Anticommuting sets for a compass model in a field on a graph of seven sites and eight bonds

Each site has a spin ½ with Pauli matrices X, Y, Z, and a string is a product of these. Enclose the lowest eigenvalue E₀ of
  (a) H = −X₁X₂ − Z₁Z₃ − Z₂Z₄ − 4X₃X₄ − Y₃Y₅ − 4Y₄Y₆ − Z₄Z₇ − X₅X₇ − X₁ − 2X₂ − 2X₃ − X₄ − X₅ − X₆ − 2X₇
  (b) H = −2Z₁Z₂ − 2X₁X₃ − 2X₂X₄ − 2Y₃Y₄ − 2Z₃Z₅ − 2Z₄Z₆ − 2Z₄Z₇ − 2X₅X₇ − Z₁ − Z₂ − Z₃ − Z₄ − Z₅ − Z₆ − Z₇

Bounds are rounded outwards (lower ones down, upper ones up). Percentages come from the rounded numbers as printed.

(a) Giving each term its own lowest eigenvalue, E₀ ≥ −24. These terms anticommute:
  X₁X₂ with Z₁Z₃, Z₂Z₄
  Z₁Z₃ with X₃X₄, Y₃Y₅, X₁, X₃
  Z₂Z₄ with X₃X₄, Y₄Y₆, X₂, X₄
  X₃X₄ with Y₃Y₅, Y₄Y₆, Z₄Z₇
  Y₃Y₅ with X₅X₇, X₃, X₅
  Y₄Y₆ with Z₄Z₇, X₄, X₆
  Z₄Z₇ with X₅X₇, X₄, X₇
A sum Σ aP of mutually anticommuting strings squares to Σ a², so it is at least −√(Σ a²). Splitting the terms into such groups,
  −2X₃ − Z₁Z₃ − Y₃Y₅ ≥ −√(4 + 1 + 1) = −√6
  −4X₃X₄ − Z₂Z₄ − 4Y₄Y₆ ≥ −√(16 + 1 + 16) = −√33
  −2X₇ − Z₄Z₇ ≥ −√(4 + 1) = −√5
  −X₁ − 2X₂ − X₁X₂ − X₄ − X₅ − X₆ − X₅X₇ ≥ −8 (term by term)
and E₀ ≥ −8 − √5 − √6 − √33 ≥ −18.4302.

Putting a = ⟨P⟩ gives Σ⟨P⟩² ≤ 1 on any such set. These inequalities can be added with weights, even where the sets overlap. The weighted sets
  1 × {X₁X₂, Z₁Z₃}
  1 × {Z₁Z₃, X₁}
  2 × {Z₂Z₄, X₂}
  2 × {Z₁Z₃, Y₃Y₅, X₃}
  1 × {Y₃Y₅, X₅}
  2 × {Z₂Z₄, X₃X₄, Y₄Y₆}
  1 × {Z₂Z₄, Y₄Y₆, X₄}
  1 × {Y₄Y₆, X₆}
  1 × {Y₃Y₅, X₅X₇}
  3 × {X₃X₄, Y₄Y₆, Z₄Z₇}
  2 × {Z₄Z₇, X₇}
add up to ⟨X₁X₂⟩² + 4⟨Z₁Z₃⟩² + 5⟨Z₂Z₄⟩² + 5⟨X₃X₄⟩² + 4⟨Y₃Y₅⟩² + 7⟨Y₄Y₆⟩² + 5⟨Z₄Z₇⟩² + ⟨X₅X₇⟩² + ⟨X₁⟩² + 2⟨X₂⟩² + 2⟨X₃⟩² + ⟨X₄⟩² + ⟨X₅⟩² + ⟨X₆⟩² + 2⟨X₇⟩² ≤ 17. By Cauchy–Schwarz, with each squared coupling divided by its coefficient in that sum,
  ⟨H⟩² ≤ 17·(1 + 1/4 + 1/5 + 16/5 + 1/4 + 16/7 + 1/5 + 1 + 1 + 4/2 + 4/2 + 1 + 1 + 1 + 4/2) = 21879/70,
so E₀ ≥ −17.6793.

For an upper bound, start from the state with X₁ = X₂ = X₃ = X₄ = X₅ = X₆ = X₇ = 1. With c = cos θ and s = sin θ, U = exp(iθG/2) has U†PU = cP + i·sPG if P anticommutes with G. Apply U for
  G = Z₄Y₆, c₁ = 4/5, s₁ = −3/5
Only products of the fixed strings have nonzero means in the starting state, so ⟨X₁X₂⟩ = ⟨X₅X₇⟩ = ⟨X₁⟩ = ⟨X₂⟩ = ⟨X₃⟩ = ⟨X₅⟩ = ⟨X₇⟩ = 1, ⟨Z₁Z₃⟩ = ⟨Z₂Z₄⟩ = ⟨Y₃Y₅⟩ = ⟨Z₄Z₇⟩ = 0, ⟨X₃X₄⟩ = ⟨X₄⟩ = ⟨X₆⟩ = c₁ = 4/5, ⟨Y₄Y₆⟩ = −s₁ = 3/5. This gives ⟨H⟩ = −1 − 4·(4/5) − 4·(3/5) − 1 − 1 − 2 − 2 − 4/5 − 1 − 4/5 − 2 = −86/5 = −17.2.

Hence −17.6793 ≤ E₀ ≤ −17.2, a gap of 2.8% of the trial energy's depth below the spectrum's mean (at 0). Numerically (uncertified) E₀ ≈ −17.4681, so the upper bound has 56% of the slack. In the numerical ground state the sets have Σ⟨P⟩² ≈ 0.99, 1.00, 1.00, 1.00, 1.00, 0.97, 0.98, 0.99, 0.99, 0.97, 1.00. Equality in the bound would need, among other things, ⟨X₄⟩ ≈ 0.96, ⟨X₆⟩ ≈ 0.96 and ⟨Z₁Z₃⟩ ≈ 0.24, where that state has 0.81, 0.83 and 0.15.

(b) Term by term, E₀ ≥ −23. These terms anticommute:
  Z₁Z₂ with X₁X₃, X₂X₄
  X₁X₃ with Y₃Y₄, Z₃Z₅, Z₁, Z₃
  X₂X₄ with Y₃Y₄, Z₄Z₆, Z₄Z₇, Z₂, Z₄
  Y₃Y₄ with Z₃Z₅, Z₄Z₆, Z₄Z₇, Z₃, Z₄
  Z₃Z₅ with X₅X₇
  Z₄Z₇ with X₅X₇
  X₅X₇ with Z₅, Z₇
Grouping the terms,
  −2X₁X₃ − 2Y₃Y₄ − 2Z₃Z₅ ≥ −√(4 + 4 + 4) = −2√3
  −2X₂X₄ − 2Z₄Z₆ ≥ −√(4 + 4) = −2√2
  −2X₅X₇ − 2Z₄Z₇ ≥ −√(4 + 4) = −2√2
  −Z₁ − Z₂ − 2Z₁Z₂ − Z₃ − Z₄ − Z₅ − Z₆ − Z₇ ≥ −9 (term by term)
and E₀ ≥ −9 − 4√2 − 2√3 ≥ −18.1210.

The weighted sets
  2 × {Z₁Z₂, X₁X₃}
  1 × {X₁X₃, Z₁}
  1 × {X₂X₄, Z₂}
  1 × {X₁X₃, Y₃Y₄, Z₃}
  1 × {X₂X₄, Y₃Y₄, Z₄}
  1 × {X₁X₃, Y₃Y₄, Z₃Z₅}
  1 × {Z₆}
  2 × {X₂X₄, Y₃Y₄, Z₄Z₆}
  1 × {Z₃Z₅, X₅X₇}
  1 × {X₅X₇, Z₅}
  1 × {X₅X₇, Z₇}
  1 × {X₂X₄, Y₃Y₄, Z₄Z₇}
  1 × {Z₄Z₇, X₅X₇}
add up to 2⟨Z₁Z₂⟩² + 5⟨X₁X₃⟩² + 5⟨X₂X₄⟩² + 6⟨Y₃Y₄⟩² + 2⟨Z₃Z₅⟩² + 2⟨Z₄Z₆⟩² + 2⟨Z₄Z₇⟩² + 4⟨X₅X₇⟩² + ⟨Z₁⟩² + ⟨Z₂⟩² + ⟨Z₃⟩² + ⟨Z₄⟩² + ⟨Z₅⟩² + ⟨Z₆⟩² + ⟨Z₇⟩² ≤ 15. By Cauchy–Schwarz,
  ⟨H⟩² ≤ 15·(4/2 + 4/5 + 4/5 + 4/6 + 4/2 + 4/2 + 4/2 + 4/4 + 1 + 1 + 1 + 1 + 1 + 1 + 1) = 274,
so E₀ ≥ −√274 ≥ −16.5530.

For an upper bound, start from the state with Z₁ = Z₂ = Z₃ = Z₄ = Z₅ = Z₆ = Z₇ = 1. Apply U in turn for
  G = X₁Y₃, c₁ = 24/25, s₁ = −7/25
  G = X₅Y₇, c₂ = 24/25, s₂ = −7/25
  G = Y₂X₄, c₃ = 24/25, s₃ = −7/25
  G = X₃Y₄, c₄ = 40/41, s₄ = 9/41
Then ⟨Z₁Z₂⟩ = c₁c₃ = 576/625, ⟨X₁X₃⟩ = −s₁ = 7/25, ⟨X₂X₄⟩ = −s₃c₄ = 56/205, ⟨Y₃Y₄⟩ = c₁s₄ = 216/1025, ⟨Z₃Z₅⟩ = c₁c₂c₄ = 4608/5125, ⟨Z₄Z₆⟩ = ⟨Z₄⟩ = c₃c₄ = 192/205, ⟨Z₄Z₇⟩ = c₂c₃c₄ = 4608/5125, ⟨X₅X₇⟩ = −s₂ = 7/25, ⟨Z₁⟩ = c₁ = 24/25, ⟨Z₂⟩ = c₃ = 24/25, ⟨Z₃⟩ = c₁c₄ = 192/205, ⟨Z₅⟩ = ⟨Z₇⟩ = c₂ = 24/25, ⟨Z₆⟩ = 1. This gives ⟨H⟩ = −2·(576/625) − 2·(7/25) − 2·(56/205) − 2·(216/1025) − 2·(4608/5125) − 2·(192/205) − 2·(4608/5125) − 2·(7/25) − 24/25 − 24/25 − 192/205 − 192/205 − 24/25 − 1 − 24/25 ≤ −16.1138.

Hence −16.5530 ≤ E₀ ≤ −16.1138, a gap of 2.7% of the trial energy's depth below the spectrum's mean (at 0). Numerically E₀ ≈ −16.1542, so the lower bound has 91% of the slack. In the ground state the sets have Σ⟨P⟩² ≈ 0.95, 1.00, 1.00, 1.00, 1.00, 0.91, 1.00, 1.00, 0.87, 1.00, 1.00, 0.91, 0.90. Equality in the bound would need, among other things, ⟨X₂X₄⟩ ≈ 0.36, ⟨X₅X₇⟩ ≈ 0.45 and ⟨Y₃Y₄⟩ ≈ 0.30, where that state has 0.24, 0.34 and 0.24.